Which solvable potential comes closest to a Klapisch-type model potential?

In the continuum in three dimensions, H = −½∇² + V(r) in atomic units, with V(r) = −(1 + 18e^(−4r) + 2r e^(−2r))/r. With n radial nodes, bound the levels (n = 0, ℓ = 0), (n = 0, ℓ = 1), (n = 1, ℓ = 0) and (n = 0, ℓ = 2) by pointwise comparison with solvable potentials. Errors, in brackets, are relative to the binding energy.

Bounds are rounded outwards (lower ones down, upper ones up). Errors and the gap come from the printed numbers.

Let U be V plus the centrifugal term. If U − W ≥ c everywhere, min–max puts each level above c plus W's level, and U − W ≤ c puts it below. Each c is proved in interval arithmetic, for rounded parameters. Only some of the forms tried are listed. On each side the last is the best, leaving aside any that barely improves on a simpler one. Errors are measured from the middle of the node count's interval.

For n = 0, ℓ = 0, U = −(1 + 18e^(−4r) + 2r e^(−2r))/r, and a validated node count gives −120.306 < E < −120.305.
- The Kratzer form, W = ½[s(s − 1)/r² − b/r], has the level ½[−b²/(2n + 2s)²]. With s = 0.91 and b = 31.4: W = −0.04095/r² − 15.7/r and U − W ≥ 0, tightest at r ≈ 0.025 and ∞. Adding ½[−(31.4/1.82)²] ≈ −148.8 gives E ≥ −149 (24%).
- The Eckart form, W = ½[s(s − 1)α²/sinh²(αr) − bα coth(αr)], has the level ½[−b²/(2n + 2s)² − α²(n + s)²] if b > 2α(n + s)². With α = 4.2, s = 1 and b = 38: W = −79.8 coth(4.2r) and U − W ≥ 68.747, tightest at r ≈ 0.098. Adding ½[−(38/2)² − 4.2²] ≈ −189.320 gives E ≥ −120.58 (0.23%).
- Coulomb, with s = 1 and b = 37.3: W = −18.65/r and U − W ≤ 56.48, tightest at r ≈ 0.054. Adding ½[−(37.3/2)²] ≈ −173.91 gives E ≤ −117.4 (2.4%).
- Eckart, with α = 3.4, s = 1 and b = 37.7: W = −64.09 coth(3.4r) and U − W ≤ 64.098, tightest at r ≈ 0.056 and ∞. Adding ½[−(37.7/2)² − 3.4²] ≈ −183.441 gives E ≤ −119.34 (0.80%).
- From above, the search found no gain from moving s away from 1 in the Coulomb form.
The gap is 1.0%. This is how far the two best curves lie from U:
r | 0.015 | 0.036 | 0.072 | 0.13 | 0.21
probability inside r | 2% | 15% | 50% | 85% | 98%
Eckart, below | 0.87 | 0.46 | 0.08 | 0.10 | 0.98
Eckart, above | 5.07 | 0.46 | 0.14 | 1.33 | 2.66

For n = 0, ℓ = 1, U = −(1 + 18e^(−4r) + 2r e^(−2r))/r + 1/r², and a validated node count gives −3.491 < E < −3.490.
- Eckart, with α = 3.3, s = 1.95 and b = 34.2: W = 10.0868625/sinh²(3.3r) − 56.43 coth(3.3r) and U − W ≥ 55.509, tightest at r ≈ 0.11 and 0.44. Adding ½[−(34.2/3.9)² − 6.435²] ≈ −59.154 gives E ≥ −3.65 (4.6%).
- Eckart, with α = 3.2, s = 2 and b = 35.4: W = 10.24/sinh²(3.2r) − 56.64 coth(3.2r) and U − W ≤ 56.657, tightest at r ≈ 0.22 and ∞. Adding ½[−(35.4/4)² − 6.4²] ≈ −59.641 gives E ≤ −2.98 (15%).

For n = 1, ℓ = 0, U = −(1 + 18e^(−4r) + 2r e^(−2r))/r, and a validated node count gives −6.375 < E < −6.374.
- Eckart, with α = 3.3, s = 0.99 and b = 37.1: W = −0.0539055/sinh²(3.3r) − 61.215 coth(3.3r) and U − W ≥ 58.156, tightest at r ≈ 0.024 and 0.40. Adding ½[−(37.1/3.98)² − 6.567²] ≈ −65.009 gives E ≥ −6.86 (7.6%).
- Eckart, with α = 2.9, s = 1 and b = 35.3: W = −51.185 coth(2.9r) and U − W ≤ 51.185, tightest at r ≈ 0.18 and ∞. Adding ½[−(35.3/4)² − 5.8²] ≈ −55.760 gives E ≤ −4.57 (28%).

For n = 0, ℓ = 2, U = −(1 + 18e^(−4r) + 2r e^(−2r))/r + 3/r², and a validated node count gives −0.055711 < E < −0.055710.
- Kratzer, with s = 2.09 and b = 1.09: W = 1.13905/r² − 0.545/r and U − W ≥ −0.02782, tightest at r ≈ 8.2. Adding ½[−(1.09/4.18)²] ≈ −0.03400 gives E ≥ −0.0619 (11%).
- The Pöschl–Teller form, W = ½[α²s(s − 1)/sinh²(αr) − α²b(b + 1) sech²(αr)], has the level ½[−α²(b − s − 2n)²] if b > s + 2n. With α = 0.11, s = 1.96 and b = 3.51: W = 0.01138368/sinh²(0.11r) − 0.095772105 sech²(0.11r) and U − W ≥ −0.04249, tightest at r ≈ 5.3 and 13. Adding ½[−(0.11·1.55)²] ≈ −0.01454 gives E ≥ −0.0571 (2.5%).
- The oscillator form, W = ½[s(s − 1)/r² + b²r²], has the level ½[b(4n + 2s + 1)]. With s = 3 and b = 0.023: W = 3/r² + 0.0002645r² and U − W ≤ −0.12131, tightest at r ≈ 12. Adding ½[0.023·7] ≈ 0.08050 gives E ≤ −0.0408 (27%).
- Pöschl–Teller, with α = 0.078, s = 3 and b = 6.88: W = 0.018252/sinh²(0.078r) − 0.1649202048 sech²(0.078r) and U − W ≤ 0.00009, tightest at r ≈ 10 and ∞. Adding ½[−(0.078·3.88)²] ≈ −0.04580 gives E ≤ −0.0457 (18%).
- Coulomb, with s = 3 and b = 2: W = 3/r² − 1/r and U − W ≤ 0, tightest at r = ∞. Adding ½[−(2/6)²] ≈ −0.055556 gives E ≤ −0.05555 (0.29%).

By these comparisons, the step from (n = 1, ℓ = 0) up to (n = 0, ℓ = 1) is between 0.9 and 3.9, which proves their order.